Electrons at fillings 2/9, 2/5 and 3/5 of the lowest Landau level, between two metal gates

Spin-polarized electrons on the infinite plane are confined to the lowest Landau level, with ν particles per flux quantum. Lengths are in magnetic lengths ℓ, and energies in e²/ℓ. Metal planes lie at distance 6 on both sides. The pair potential is v(r) = Σⱼ (−1)ʲ/√(r² + 144j²), summed over all integers j, with transform v̂(k) = 2π tanh(6k)/k. We bound ε, the least interaction energy per particle less the uniform mean field, in this projected model.

Bounds are rounded outwards: lower ones and their terms down, and upper ones (the trial states' energies) up. Gaps and percentages come from the printed numbers.

The guiding centres Rⱼ have a structure factor s = ⟨|Σⱼ exp(ik·Rⱼ)|²⟩/N ≥ 0, averaged over angles and without the mean density's peak. Write x = k² and [f] = ∫s f exp(−x/2) dx. A particle has on average aₘ = 2ν − 2(−1)ᵐ + [Lₘ] ≥ 0 partners of relative angular momentum m, with Laguerre's Lₘ(x). The statistics make aₘ = 0 for even m. Pairs of holes can't be negative in number either, so aₘ ≥ 8 − 4/ν for odd m. With U = v̂/(4π), ε = ε₀ + [U]/2, where ε₀ = −½∫U exp(−x/2) dx = −0.56941, rounded down. Since s ≥ 0, any W ≤ U has [W] ≤ [U]. A certificate is a W whose moment the constraints bound from below. Interval arithmetic proves each inequality for all x > 0.

Those are the pair constraints. For three-fermion operators O, ⟨O†O + OO†⟩ ≥ 0 gives matrix conditions on the same unknowns. T2 is for a pair with odd m and a hole with angular momentum j about it, up to some m + j. Its diagonal is aₘ/4 + [ψ] ≥ 1, where ψ = 2(i!/(i + l)!) xˡ Lᵢ⁽ˡ⁾(x)² exp(−x/2), i = min(m, j) and l = |m − j|. T1 is for three particles, up to some total angular momentum, and starts with 3a₁ + a₃ ≥ 16 − 16/(3ν).

ν = 2/9.
W = 0.486L₀ + 0.102L₁ + 0.029L₂ + 0.008L₃ = 0.625 − 0.184x + 0.053x²/2 − 0.008x³/6 ≤ U

x | 0.5 | 1 | 1.9 | 4 | 7.7 | 10 | 15
U | 0.7068 | 0.5000 | 0.3627 | 0.2500 | 0.1802 | 0.1581 | 0.1291
W | 0.5395 | 0.4662 | 0.3619 | 0.2277 | 0.1707 | 0.1017 | −0.6725

So [W] = 0.81 − 1.25ν + 0.102a₁ + 0.008a₃, and ε ≥ −0.56941 + 0.26611 = −0.30330.

ν = 2/5.
W = 0.4446L₀ + 0.0759L₁ + 0.0188L₂ + 0.0048L₃ = 0.5441 − 0.1279x + 0.0332x²/2 − 0.0048x³/6 ≤ U

x | 0.5 | 1 | 2 | 2.8 | 4 | 7.2 | 10 | 15
U | 0.7068 | 0.5000 | 0.3536 | 0.2988 | 0.2500 | 0.1863 | 0.1581 | 0.1291
W | 0.4842 | 0.4320 | 0.3483 | 0.2986 | 0.2469 | 0.1852 | 0.1251 | −0.3394

So [W] = 0.34292 + 0.0615a₁ + 0.0048(3a₁ + a₃ − 8/3), and ε ≥ −0.56941 + 0.17146 = −0.39795.

ν = 3/5. Use the same certificate.

So [W] ≥ 0.22861 + 0.0615(a₁ − 4/3) + 0.0048(3a₁ + a₃ − 64/9), and ε ≥ −0.56941 + 0.11430 = −0.45511.

Upper bounds come from Hartree–Fock states. Uniform occupation gives νε₀, and each density wave adds its direct energy less its exchange. Laughlin's 1/p state has aₘ = 0 for m < p, so its energy is at most the largest that the constraints then allow.

State | ν = 2/9 | ν = 2/5 | ν = 3/5
uniform occupation | −0.1265 | −0.2277 | −0.3416
stripes | −0.2453 (period 4.8) | −0.3368 (period 4.2) | −0.4143 (period 4.2)
triangular Wigner crystal | −0.2789 | −0.3555 | −0.4268 (of holes)
triangular crystal of 2-particle bubbles | −0.2099 | −0.3338 | −0.4123 (of holes)
Laughlin fluid | 0.1335 (1/3 with quasiholes) | – | –
domains of Laughlin's 1/3 and 2/3 | – | −0.1281 | −0.2752

Optimized lower bounds follow, first from the pair constraints up to a given m, and last with one group of them left out.

Constraints | ν = 2/9 | ν = 2/5 | ν = 3/5 | Time
s ≥ 0 alone | −0.5695 | −0.5695 | −0.5695 | –
m ≤ 1 | −0.3269 | −0.4051 | −0.4599 | 0.03 s
m ≤ 3 | −0.3019 | −0.4012 | −0.4573 | 0.03 s
m ≤ 5 | −0.2971 | −0.3994 | −0.4561 | 0.04 s
m ≤ 7 | −0.2968 | −0.3994 | −0.4561 | 0.05 s
m ≤ 11 | −0.2966 | −0.3987 | −0.4556 | 0.08 s
m ≤ 15 | −0.2964 | −0.3986 | −0.4556 | 0.09 s
m ≤ 19 | −0.2963 | −0.3986 | −0.4556 | 0.1 s
pairs and T1 to 15 | −0.2963 | −0.3966 | −0.4542 | 0.2 s
pairs and T2 to 4 | −0.2963 | −0.3986 | −0.4556 | 0.1 s
pairs and T2 to 10 | −0.2957 | −0.3904 | −0.4501 | 0.6 s
pairs and T1 to 15 and T2 to 16 | −0.2937 | −0.3889 | −0.4491 | 1.2 s
m ≤ 19 without the statistics' zeros | −0.2965 | −0.4010 | −0.4571 | –
m ≤ 19 without aₘ ≥ 0 | −0.3686 | −0.4145 | −0.4556 | –
m ≤ 19 without hole pairs | – | – | −0.4662 | –

With gaps relative to the best trial state's gain over uniform occupation:
At ν = 2/9, −0.2937 ≤ ε ≤ −0.2789 (9.7%); T1 and T2 close 15% of the gap that pairs leave.
At ν = 2/5, −0.3889 ≤ ε ≤ −0.3555 (26%); T1 and T2 close 23% of the gap that pairs leave.
At ν = 3/5, −0.4491 ≤ ε ≤ −0.4268 (26%); T1 and T2 close 23% of the gap that pairs leave.

The first amplitudes at the relaxations' optima are uncertified, and 0 means under 0.0005.

m | 1 | 3 | 5 | 7
pseudopotential Vₘ | 0.332 | 0.169 | 0.113 | 0.0841
ν = 2/9: aₘ with pair constraints | 0 | 0 | 0 | 3.39
with T1 and T2 | 0 | 0 | 1.17 | 0.86
in the best trial state | 0.03 | 0.31 | 1.03 | 1.64
ν = 2/5: aₘ with pair constraints | 0 | 2.04 | 4.31 | 0.15
with T1 and T2 | 0.06 | 2.98 | 1.76 | 0.76
in the best trial state | 0.58 | 2.01 | 2.11 | 1.28
ν = 3/5: aₘ with pair constraints | 1.33 | 2.70 | 4.21 | 1.43
with T1 and T2 | 1.37 | 3.32 | 2.51 | 1.84
in the best trial state | 1.72 | 2.67 | 2.74 | 2.19